A one-dimensional mixture of three Bose gases with contact repulsion

Spinless particles fill an infinite line, with ħ = 1, total density 1 and pair potentials λc δ(x − x′). We bound the ground-state energy per particle, E, at λ = 0.05, 0.1, 0.5 and 5.

Species | Density | Mass | c with A | c with B | c with C
A (boson) | 0.4 | 1 | 3 | 3 | 1
B (boson) | 0.2 | 1 | 3 | 3 | 3
C (boson) | 0.4 | 1 | 1 | 3 | 6

Bounds on E and e(γ) are rounded outwards (lower ones down, upper ones up). Gaps come from the printed numbers.

A Lieb–Liniger gas of density n, inverse mass μ and coupling g has the energy density μn³e(γ)/2, with γ = g/(μn). Here e rises from γ at weak coupling to π²/3, and is enclosed from its integral equation, at the unrounded γ. The lowest state of any symmetry is bosonic, so this is a lower bound for any set of species that share μ and g. Split H into such pieces, where the μ's of those that hold a species add to at most its 1/mass, and the g's of those that hold a pair to at most its λc. The pieces' energies add to a lower bound.

λ | Piece | n | μ | g | γ | e(γ) ≥ | Energy
0.05 | ABC | 1 | 0.3 | 0.05 | 0.167 | 0.1395 | 0.02093
0.05 | AB | 0.6 | 0.7 | 0.1 | 0.238 | 0.1924 | 0.01455
0.05 | C | 0.4 | 0.7 | 0.25 | 0.893 | 0.5855 | 0.01312
So E ≥ 0.0486. Unused coupling: BC 0.1.
0.1 | ABC | 1 | 0.31 | 0.1 | 0.323 | 0.2515 | 0.03898
0.1 | AB | 0.6 | 0.686 | 0.2 | 0.486 | 0.3572 | 0.02646
0.1 | C | 0.4 | 0.69 | 0.5 | 1.81 | 0.9829 | 0.02170
So E ≥ 0.0871. Unused coupling: BC 0.2.
0.5 | ABC | 1 | 0.37 | 0.5 | 1.35 | 0.8000 | 0.1480
0.5 | AB | 0.6 | 0.625 | 1 | 2.67 | 1.260 | 0.0851
0.5 | C | 0.4 | 0.63 | 2.5 | 9.92 | 2.305 | 0.0465
So E ≥ 0.279. Unused coupling: BC 1.
5 | ABC | 1 | 1 | 5 | 5.00 | 1.768 | 0.8840
So E ≥ 0.884. Unused coupling: AA 10, AB 10, BB 10, BC 10, CC 25.

From above, a group of species shares one Lieb–Liniger wavefunction, with μ averaged over its particles and g over its pairs. Groups that overlap are independent, and add the mean field λc n n′ for each two of their species. Separate domains divide the line; n is then the density inside one, and its energy is weighted by its share.

λ | Group | Domain (share) | n | μ | g | γ | e(γ) ≤ | Energy
0.05 | A | 1 (0.79) | 40/79 | 1 | 0.15 | 0.296 | 0.2335 | 0.01197
0.05 | C | 1 (0.79) | 40/79 | 1 | 0.3 | 0.593 | 0.4215 | 0.02161
0.05 | B | 2 (0.21) | 20/21 | 1 | 0.15 | 0.158 | 0.1326 | 0.01203
Mean field adds 0.01013, so E ≤ 0.0558.
0.1 | A | 1 (0.79) | 40/79 | 1 | 0.3 | 0.593 | 0.4215 | 0.02161
0.1 | C | 1 (0.79) | 40/79 | 1 | 0.6 | 1.19 | 0.7266 | 0.03726
0.1 | B | 2 (0.21) | 20/21 | 1 | 0.3 | 0.315 | 0.2464 | 0.02235
Mean field adds 0.02025, so E ≤ 0.1015.
0.5 | A | 1 (0.78) | 20/39 | 1 | 1.5 | 2.93 | 1.333 | 0.0701
0.5 | C | 1 (0.78) | 20/39 | 1 | 3 | 5.85 | 1.899 | 0.0999
0.5 | B | 2 (0.22) | 10/11 | 1 | 1.5 | 1.65 | 0.9220 | 0.0762
Mean field adds 0.1026, so E ≤ 0.349.
5 | AC | 1 (0.8) | 1 | 1 | 13.75 | 13.8 | 2.521 | 1.0084
5 | B | 2 (0.2) | 1 | 1 | 15 | 15.0 | 2.572 | 0.2572
So E ≤ 1.266.

Method | λ = 0.05 | λ = 0.1 | λ = 0.5 | λ = 5
E ≥, pieces of one species (0.02 s per λ) | 0.0275 | 0.0473 | 0.124 | 0.207
E ≥, pieces of up to two species (0.06 s) | 0.0447 | 0.0796 | 0.245 | 0.619
E ≥, pieces of up to three species (0.08 s) | 0.0486 | 0.0871 | 0.279 | 0.884
E ≤, all independent | 0.0596 | 0.1114 | 0.445 | 3.408
E ≤, one group | 0.0603 | 0.1125 | 0.415 | 1.270
E ≤, all apart | 0.0829 | 0.1518 | 0.518 | 1.348
E ≤, best grouping | 0.0558 | 0.1015 | 0.349 | 1.266
best gap/upper bound | 13% | 14% | 20% | 30%